Choosing moments to bound the energy of a C₁₁H₁₁ radical with one pentagon in the Hubbard model

The molecule is C₁₁H₁₁, with the SMILES [CH2]C(=C)C1=CC(=CC=C)C=C1. Its 11 carbons, numbered in that order, have one π orbital each, and the 11 bonds are 1–2–3, 4–5–6–7–8–9, 10–11, 2–4, 4–11 and 6–10. The Hamiltonian is H = −t Σ hᵢⱼ + U Σ nᵢ↑nᵢ↓, where hᵢⱼ = Σσ (c†ᵢσ cⱼσ + h.c.) hops along a bond. Here t = 1 and U = 6, so energies are in units of t.

E₀ is the lowest energy of this finite lattice model with 11 π electrons. Which of 11 families of constraints raise a lower bound on it most cheaply?

Bounds are rounded outwards (lower ones down, upper ones up). Unless stated otherwise, gaps and percentages come from the printed numbers.

The Hückel levels are −2.290, −1.741, −1.323, −0.717, −0.557, 0, 0.158, 1.140, 1.294, 1.946 and 2.089, so 11 free electrons leave an open shell, with one in the orbital at 0, at a total of −13.26. With the interaction, the best determinant found gives E₀ ≤ −3.258, and a Lanczos vector of spin 1/2 over 213,444 determinants gives E₀ ≤ −4.398. Their difference, 1.140, serves as the correlation energy.

A ground state chosen with total Sᶻ = ½ makes the matrix ⟨A†B⟩ positive semidefinite for A, B in any list of operators, and has ⟨A†(Σnᵢ − 11)⟩ = ⟨A†(Sᶻ − ½)⟩ = 0, so the least ⟨H⟩ under these conditions is a lower bound. The first list has 1, cᵢσ, nᵢ, nᵢ↑nᵢ↓, cᵢ↑cᵢ↓, the spins Sᵢ and their adjoints. Averaging over the symmetry (1↔3) leaves 625 unknown moments, and the bound is −13.061. No state has the optimal moments found. They make atom 8 empty, single and double with probabilities p₀ = 0.000, p₁ = 1.000 and p₂ = 0.000, for which Cauchy–Schwarz limits √(⟨h₇₈⟩² + ⟨h₈₉⟩²) to √(8p₁)(√p₀ + √p₂) = 0.00, yet they have √(1.014² + 1.708²) = 1.99.

At atom 2 the equations of motion are
  [c₂↑, H] = −c₁↑ − c₃↑ − c₄↑ + 6n₂↓c₂↑,
  [n₂↓c₂↑, H] = 6n₂↓c₂↑ − (n₂↓c₁↑ − S⁻₂c₁↓ + c†₁↓c₂↑c₂↓) − (n₂↓c₃↑ − S⁻₂c₃↓ + c†₃↓c₂↑c₂↓) − (n₂↓c₄↑ − S⁻₂c₄↓ + c†₄↓c₂↑c₂↓).
They suggest some of these 11 candidates, each taken together with adjoints, spin-rotated images and i ↔ j:
- Hubbard operators: nᵢ↓cᵢ↑ on the 11 atoms
- spin-flip hops: c†ᵢ↑cⱼ↓ on the 11 bonds
- singlet pairs: cᵢ↑cⱼ↓ − cᵢ↓cⱼ↑ on the 11 bonds
- spin-dressed electrons: Sᶻᵢcⱼ↑ + S⁻ᵢcⱼ↓ on the 11 bonds
- charge-dressed electrons: nᵢcⱼ↑ on the 11 bonds
- pair-dressed holes: c†ⱼ↓cᵢ↑cᵢ↓ on the 11 bonds
- exchange operators: Sᵢ·Sⱼ on the 11 bonds
- spin twists: Sᵢ×Sⱼ on the 11 bonds
- distant spin dressings: Sᶻᵢcₖ↑ + S⁻ᵢcₖ↓ on the 14 pairs i, k two bonds apart
- distant pair dressings: c†ₖ↓cᵢ↑cᵢ↓ on the 14 pairs i, k two bonds apart
- two-site density matrices: ρ ⪰ 0 on the 11 bonds

Each round tries every candidate left. The table gives the share of the remaining gap that it closes, and in brackets the moments that it adds. Of those that close at least 2% and a third of the round's largest share, the best per added moment is kept. A row ends when its family is kept, and too large means over 3500 moments. We stop after six rounds. Figures for sets whose bounds aren't printed use unrounded values.

candidate | round 1 | round 2 | round 3 | round 4 | round 5 | round 6
Hubbard operators | 86% (274) | 74% (214) | 47% (214) | 3% (214) | 53% (538)
spin-flip hops | 2% (707) | 27% (667) | 46% (667) | 9% (965) | 20% (852) | 8% (852)
singlet pairs | 67% (147) | 50% (127)
spin-dressed electrons | 0% (763) | 40% (703) | 54% (703) | 14% (690)
charge-dressed electrons | 71% (726) | 45% (666) | 4% (666) | 0% (666) | 27% (1230) | too large
pair-dressed holes | 57% (681) | 20% (641) | 3% (616) | 0% (616) | 26% (1205) | too large
exchange operators | 0% (289) | 0% (289) | 0% (289) | 1% (251) | 0.3% (251) | 1% (251)
spin twists | 0% (186) | 26% (186) | 58% (186)
distant spin dressings | 0% (1077) | 22% (1077) | 40% (1077) | 2% (1077) | too large | too large
distant pair dressings | 2% (949) | 11% (949) | 0% (901) | 0% (901) | 0.2% (1734) | too large
two-site density matrices | 48% (60)

round | added | moments | largest block | seconds for the kept set | E₀ ≥ | gap/correlation energy
1 | two-site density matrices | 685 | 29 | 0.7 | −8.918 | 396%
2 | singlet pairs | 812 | 29 | 1.1 | −6.675 | 200%
3 | spin twists | 998 | 39 | 1.5 | −5.362 | 85%
4 | spin-dressed electrons | 1688 | 39 | 4.2 | −5.224 | 72%
5 | Hubbard operators | 2226 | 40 | 6.4 | −4.789 | 34%
6 | spin-flip hops | 3078 | 59 | 14 | −4.758 | 32%

The spin-dressed electrons work together with the two-site density matrices: they raise the bound by under 0.001 in round 1, but by 1.803 in round 2. Once the two-site density matrices are in, the gain from pair-dressed holes falls from 4.919 to 0.914. Leaving one family out of the final set multiplies its gap by 1.03 (two-site density matrices), 1.01 (singlet pairs), 1.24 (spin twists), 2.4 (spin-dressed electrons), 1.83 (Hubbard operators) and 1.09 (spin-flip hops).

Here are some uncertified moments of the optima found, beside the symmetry-averaged trial state's. Some spin correlations are left out.

moment | round 1 | round 2 | round 6 | trial state
⟨n₁⟩ | 0.997 | 1.000 | 1.000 | 1.000
⟨n₂⟩ | 0.999 | 1.000 | 0.999 | 1.000
⟨n₄⟩ | 1.003 | 1.000 | 1.002 | 1.000
⟨n₅⟩ | 1.001 | 1.000 | 1.000 | 1.005
⟨n₆⟩ | 1.000 | 1.000 | 1.001 | 0.995
⟨n₁↑n₁↓⟩ | 0.048 | 0.053 | 0.033 | 0.032
⟨n₂↑n₂↓⟩ | 0.050 | 0.091 | 0.077 | 0.075
⟨n₄↑n₄↓⟩ | 0.056 | 0.091 | 0.076 | 0.071
⟨n₅↑n₅↓⟩ | 0.055 | 0.075 | 0.059 | 0.060
⟨n₆↑n₆↓⟩ | 0.055 | 0.089 | 0.078 | 0.068
⟨h₁₂⟩ | 1.084 | 1.021 | 0.787 | 0.787
⟨h₂₄⟩ | 1.193 | 1.133 | 0.655 | 0.541
⟨h₄₅⟩ | 1.059 | 1.008 | 0.825 | 0.941
⟨h₄,₁₁⟩ | 1.060 | 1.003 | 0.682 | 0.449
⟨h₅₆⟩ | 1.002 | 1.006 | 0.726 | 0.519
⟨S₁·S₂⟩ | – | – | −0.382 | −0.393
⟨S₂·S₄⟩ | – | – | −0.229 | −0.179
⟨S₄·S₅⟩ | – | – | −0.383 | −0.496
⟨S₄·S₁₁⟩ | – | – | −0.273 | −0.108

The mean occupations per one-electron orbital, each rounded on its own, are:

level | round 1 | round 2 | round 6 | trial state
−2.290 | 1.970 | 1.979 | 1.760 | 1.710
−1.741 | 1.991 | 1.930 | 1.674 | 1.633
−1.323 | 1.955 | 1.848 | 1.617 | 1.571
−0.717 | 1.889 | 1.740 | 1.442 | 1.370
−0.557 | 1.652 | 1.368 | 1.341 | 1.407
0.000 | 0.846 | 0.998 | 0.990 | 1.000
0.158 | 0.514 | 0.660 | 0.774 | 0.739
1.140 | 0.039 | 0.108 | 0.424 | 0.477
1.294 | 0.061 | 0.169 | 0.395 | 0.437
1.946 | 0.056 | 0.150 | 0.297 | 0.338
2.089 | 0.027 | 0.050 | 0.286 | 0.319

With the multipliers checked in interval arithmetic, the families kept give −4.758 ≤ E₀ ≤ −4.398. For other values of U, here is the bracket with the first list and Hubbard operators, and the share of it that one more family closes. Families that would need 1800 moments or more in the original model are left out.

U | 1 | 2 | 4 | 8 | 16
E₀ ≤ | −10.802 | −8.787 | −6.002 | −3.428 | −1.785
E₀ ≥ | −11.027 | −9.405 | −7.110 | −4.564 | −2.546
spin-flip hops | 0% | 0% | 0% | 0% | 0%
singlet pairs | 0% | 0% | 0% | 0% | 0%
exchange operators | 0% | 0% | 0% | 0% | 0%
spin twists | 0% | 0% | 0% | 0% | 0%
two-site density matrices | 3% | 1% | 0.1% | 0.2% | 0.3%